Weighted Anderson clusters for a spin-(3/2, 3/2, ½, 1) Heisenberg strip with four sites, one triangle and one pentagon per cell

Each cell n ∈ ℤ has spins aₙ, bₙ, cₙ and dₙ of lengths 3/2, 3/2, ½ and 1 (ħ = 1), and

H = Σₙ [aₙ·bₙ + aₙ·cₙ + bₙ·cₙ + aₙ·dₙ + dₙ·bₙ₊₁ + bₙ·aₙ₊₁].

Bound the ground-state energy per cell, e, by sharing each coupling among its copies in a finite cluster, equally and then optimally.

Gaps come from the printed, rounded bounds.

If the translates of K add up to H, then e is at least K's lowest level. All bounds are verified and rounded outwards. On the consecutive sites a₁, b₁, c₁, d₁, a₂, b₂ (written a₁…b₂), equal shares give

K = (1/2) (a₁·b₁ + a₂·b₂) + a₁·c₁ + b₁·c₁ + a₁·d₁ + d₁·b₂ + b₁·a₂.

The lowest sectors of K begin at −9.65502 for total spin ½ (33 multiplets), −9.600 for 3/2 (54), −8.312 for 5/2 (57) and −6.099 for 7/2 (46). So e ≥ −9.656.

The lowest multiplet has ⟨a₁·b₁⟩ = −1.46 and ⟨a₂·b₂⟩ = −2.49. To first order, moving part of a positive coupling to a copy with a higher mean raises the level. Optimizing and rounding gives

K = 0.75 a₁·b₁ + 0.25 a₂·b₂ + a₁·c₁ + b₁·c₁ + a₁·d₁ + d₁·b₂ + b₁·a₂.

The lowest sectors of K begin at −9.511 for total spin ½, −9.447 for 3/2, −8.828 for 5/2 and −6.495 for 7/2. So e ≥ −9.511.

Matrix-product states of bond dimension χ give e ≤ −6.672 (χ = 2), −7.623 (χ = 4), −8.126 (χ = 8), −8.275 (χ = 16), −8.380 (χ = 32) and −8.404 (χ = 48). For 7 of the 9 clusters tried, picked by their results, the table has the lower bound with equal shares, that level's total spin, and the bound with optimized shares. A gap is the distance to −8.404 as a fraction of |e| ≈ 8.404.

cluster | spins | states | equal shares | total spin | gap | optimized | gap | time
a₁…b₂ | 6 | 1536 | −9.656 | ½ | 15% | −9.511 | 13% | 0.04 s
b₁…d₂ | 7 | 2304 | −10.602 | 3/2 | 26% | −9.962 | 19% | 0.05 s
c₁…a₃ | 7 | 2304 | −9.976 | degenerate | 19% | −9.976 | 19% | 0.02 s
a₁…c₂ | 7 | 3072 | −9.485 | 0 | 13% | −9.372 | 12% | 0.05 s
d₁…b₃ | 7 | 4608 | −9.731 | ½ | 16% | −9.272 | 10% | 0.09 s
a₁…d₂ | 8 | 9216 | −9.362 | 1 | 11% | −9.232 | 9.9% | 0.2 s
c₁…c₃ | 9 | 18432 | −9.362 | degenerate | 11% | −9.232 | 9.9% | 0.7 s

So −9.232 ≤ e ≤ −8.404. The lower bound comes from the row a₁…d₂, whose shares are listed below. The cluster c₁…a₃, which cuts a₁·c₁, b₁·c₁, a₁·d₁, b₁·a₂ on the left and a₃·b₃, a₃·c₃, a₃·d₃, d₂·b₃ on the right, leaves an optimized gap of 1.572, which is 1.8 times the 0.868 of d₁…b₃, which cuts a₁·d₁, b₁·a₂ on the left and a₃·c₃, b₃·c₃, a₃·d₃, b₃·a₄ on the right. On a₁…c₂ optimizing gains 0.113. With the rest kept equal, reweighting aₙ·bₙ alone recovers under 0.1% of the unrounded gain; aₙ·cₙ alone, 96%; bₙ·cₙ alone, 96% (separate gains need not add up).

On a₁…d₂, the rounded shares below, listed from left to right, prove e ≥ −9.232. At the optimum, some state of the lowest level gives all copies of a term one mean. The means are uncertified.

term | copies' means at equal shares | new shares | common mean at the optimum | trial state
aₙ·bₙ | −1.90, −1.32 | 0.36, 0.64 | −1.646 | −1.413
aₙ·cₙ | −0.99, −0.35 | 0.25, 0.75 | −0.337 | −0.503
bₙ·cₙ | −0.01, −0.65 | 0.37, 0.63 | −0.630 | −0.507
aₙ·dₙ | −1.26, −1.81 | 0.67, 0.33 | −1.588 | −1.703
dₙ·bₙ₊₁ | −2.18 | 1 | −2.005 | −1.706
bₙ·aₙ₊₁ | −3.04 | 1 | −3.027 | −2.573

With coupling J on bₙ·aₙ₊₁, the cluster a₁…b₂ has these rounded best shares. The upper bounds use χ ≤ 16.

J | equal-share bound | shares of aₙ·bₙ | e ≥ | e ≤
0.25 | −7.682 | 0.75, 0.25 | −7.498 | −6.940
0.5 | −8.271 | 0.75, 0.25 | −8.054 | −7.214
1.5 | −11.342 | 0.7, 0.3 | −11.142 | −9.640
2 | −13.121 | 0.7, 0.3 | −12.950 | −11.095